Pairing of 24 active spin-½ fermions in momentum shells of a periodic square: quasi-spin bounds

Above three frozen levels, the model keeps six levels at ε = 0, 1, 4, 5, 6, 9 (in model units), with room for Ω = 4, 8, 4, 4, 8, 8 time-reversed pairs. All 24 spin-½ fermions are paired (seniority 0). With p_j pairs in level j, and S₊ = Σ S_j₊ creating a pair in any state,
H = 2 p₂ + 8 p₃ + 10 p₄ + 12 p₅ + 18 p₆ − G S₊S₋, G = 0.6.
Bound the lowest energy E in this sector.

Bounds are rounded outwards (lower ones down, upper ones up), and the terms that go into them to the safe side. Gaps come from the printed numbers, unless stated otherwise.

The levels are quasi-spins 2, 4, 2, 2, 4, 4, with S_j₊S_j₋ = p_j(Ω_j − p_j + 1). The Fermi sea p = (4, 8, 0, 0, 0, 0) gives E ≤ 16 − 0.6·(4·1 + 8·1) = 8.8. The total quasi-spin is ≤ 18, so its Casimir gives S₊S₋ ≤ 12·25 = 300 and E ≥ 16 − 0.6·300 = −164. The state φ that attains 300 fills each level to 1/3, and has energy (1/3)·328 − 180 ≤ −70.6.

Schur complement. The state φ draws 12 of 36 places without replacement, so its energy variance is (12·24/35)·[4432/36 − (328/36)²] ≤ 329.96. Orthogonal to φ the quasi-spin is ≤ 17, so S₊S₋ ≤ 11·24 and H ≥ 16 − 0.6·264 = −142.4. With φ's energy rounded down, the lower root of (−70.67 − E)(−142.4 − E) = 329.96 gives E ≥ −146.8.

Cauchy–Schwarz. With weights w = 0.13, 0.25, 0.12, 0.11, 0.21, 0.18 of sum 1, S₊S₋ ≤ Σ S_j₊S_j₋/w_j, so H ≥ Σ f_j(p_j) with convex f_j:
f₁ = −(0.6/0.13) p(5 − p), increments −18.5, −9.2, 0, 9.2
f₂ = 2 p − (0.6/0.25) p(9 − p), increments −17.2, −12.4, −7.6, −2.8, 2.0, 6.8, 11.6, 16.4
f₃ = 8 p − (0.6/0.12) p(5 − p), increments −12.0, −2.0, 8.0, 18.0
f₄ = 10 p − (0.6/0.11) p(5 − p), increments −11.8, −0.9, 10.0, 20.9
f₅ = 12 p − (0.6/0.21) p(9 − p), increments −10.9, −5.1, 0.6, 6.3, 12.0, 17.7, 23.4, 29.1
f₆ = 18 p − (0.6/0.18) p(9 − p), increments −8.7, −2.0, 4.7, 11.3, 18.0, 24.7, 31.3, 38.0
The 12 smallest increments end at −2.0 (next: −2.0) and give p = (2, 4, 2, 1, 2, 1), so E ≥ −27.7 − 40 − 14 − 11.82 − 16 − 8.67 ≥ −118.2.

Two-level pieces. Write H as a sum of five pieces, each with one step of the spectrum and a share of G, so that E is at least the sum of their minima. With q pairs above level k, a piece is tridiagonal in q, for two quasi-spins that Perron–Frobenius makes maximal.
k | piece | quasi-spins | q | lowest ≥
1 | 2 q − 0.054 S₊S₋ | 2, 16 | 8 to 12 | 3.26
2 | 6 q − 0.24 S₊S₋ | 6, 12 | 0 to 12 | −32.13
3 | 2 q − 0.084 S₊S₋ | 8, 10 | 0 to 12 | −14.59
4 | 2 q − 0.078 S₊S₋ | 10, 8 | 0 to 12 | −15.50
5 | 6 q − 0.144 S₊S₋ | 14, 4 | 0 to 8 | −34.48
Piece 1 has diagonal (4.984, 6.012, 7.256, 8.716, 10.392) and off-diagonal −0.054·(√864, √1380, √1452, √1008). Shifted by −3.26, its pivots are 1.72, 1.29, 0.878, 0.634, 2.5 > 0.
Summing all five, E ≥ −93.5.

Barta. No off-diagonal element of H is positive, so E is at least the least local energy Hψ/ψ of any ψ > 0. With the amplitude Π x_j^p_j on each placement of the 12 pairs, Hψ/ψ = Σ 2ε_j p_j − G[12 + (Σ p_j/x_j)(Σ (Ω_j − p_j) x_j)]. For x = 1, 0.952, 0.673, 0.623, 0.575, 0.466, the five lowest of the 3,707 fillings p and the highest are
(4, 8, 0, 0, 0, 0): 16 − 0.6·(12 + 12.404·13.512) ≥ −91.8
(4, 0, 4, 4, 0, 0): 72 − 0.6·(12 + 16.365·15.944) ≥ −91.8
(0, 0, 4, 4, 4, 0): 120 − 0.6·(12 + 19.321·17.644) ≥ −91.8
(0, 0, 4, 3, 5, 0): 122 − 0.6·(12 + 19.455·17.692) ≥ −91.8
(0, 0, 4, 2, 6, 0): 124 − 0.6·(12 + 19.589·17.74) ≥ −91.8
(0, 7, 0, 0, 0, 5): 104 − 0.6·(12 + 18.083·16.134) ≥ −78.3
So E ≥ −91.8.

The projected BCS state (S₁₊ + 0.9 S₂₊ + 0.67 S₃₊ + 0.61 S₄₊ + 0.55 S₅₊ + 0.43 S₆₊)¹²|0⟩/12! has a squared norm of about 125991, the t¹² coefficient of (1 + t)⁴ (1 + 0.81 t)⁸ (1 + 0.4489 t)⁴ (1 + 0.3721 t)⁴ (1 + 0.3025 t)⁸ (1 + 0.1849 t)⁸. It has ⟨p⟩ ≈ 2.16, 3.89, 1.36, 1.19, 2.04, 1.37 and, from unrounded values, Σ 2ε_j⟨p_j⟩ ≤ 79.6295 and ⟨S₊S₋⟩ ≥ 275.5559, so E ≤ 79.6295 − 0.6·275.5559 ≤ −85.704. Barta's least and greatest local energies Hψ/ψ for a converged ψ > 0 (3,707 components, 0.1 s) give −85.715 ≤ E ≤ −85.714, with ⟨p⟩ ≈ 2.16, 3.89, 1.35, 1.18, 2.05, 1.37. That upper bound is a gain of 94.514 on the sea, of which this projected state misses 0.011%.

The column G = 0.6 gives the gap from each lower bound above to −85.714, as a share of that gain. The other two use their own gains, and retuned, unrounded bounds.
method | G = 0.15 | G = 0.6 | G = 2.4 | time
Casimir | 2637% | 83% | 15% | <1 ms
Schur | 2523% | 65% | 3.0% | <1 ms
Cauchy–Schwarz | 262% | 34% | 21% | 50 ms
two-level pieces | 261% | 8.2% | 0.36% | 0.1 s
Barta | 412% | 6.4% | 0.26% | 90 ms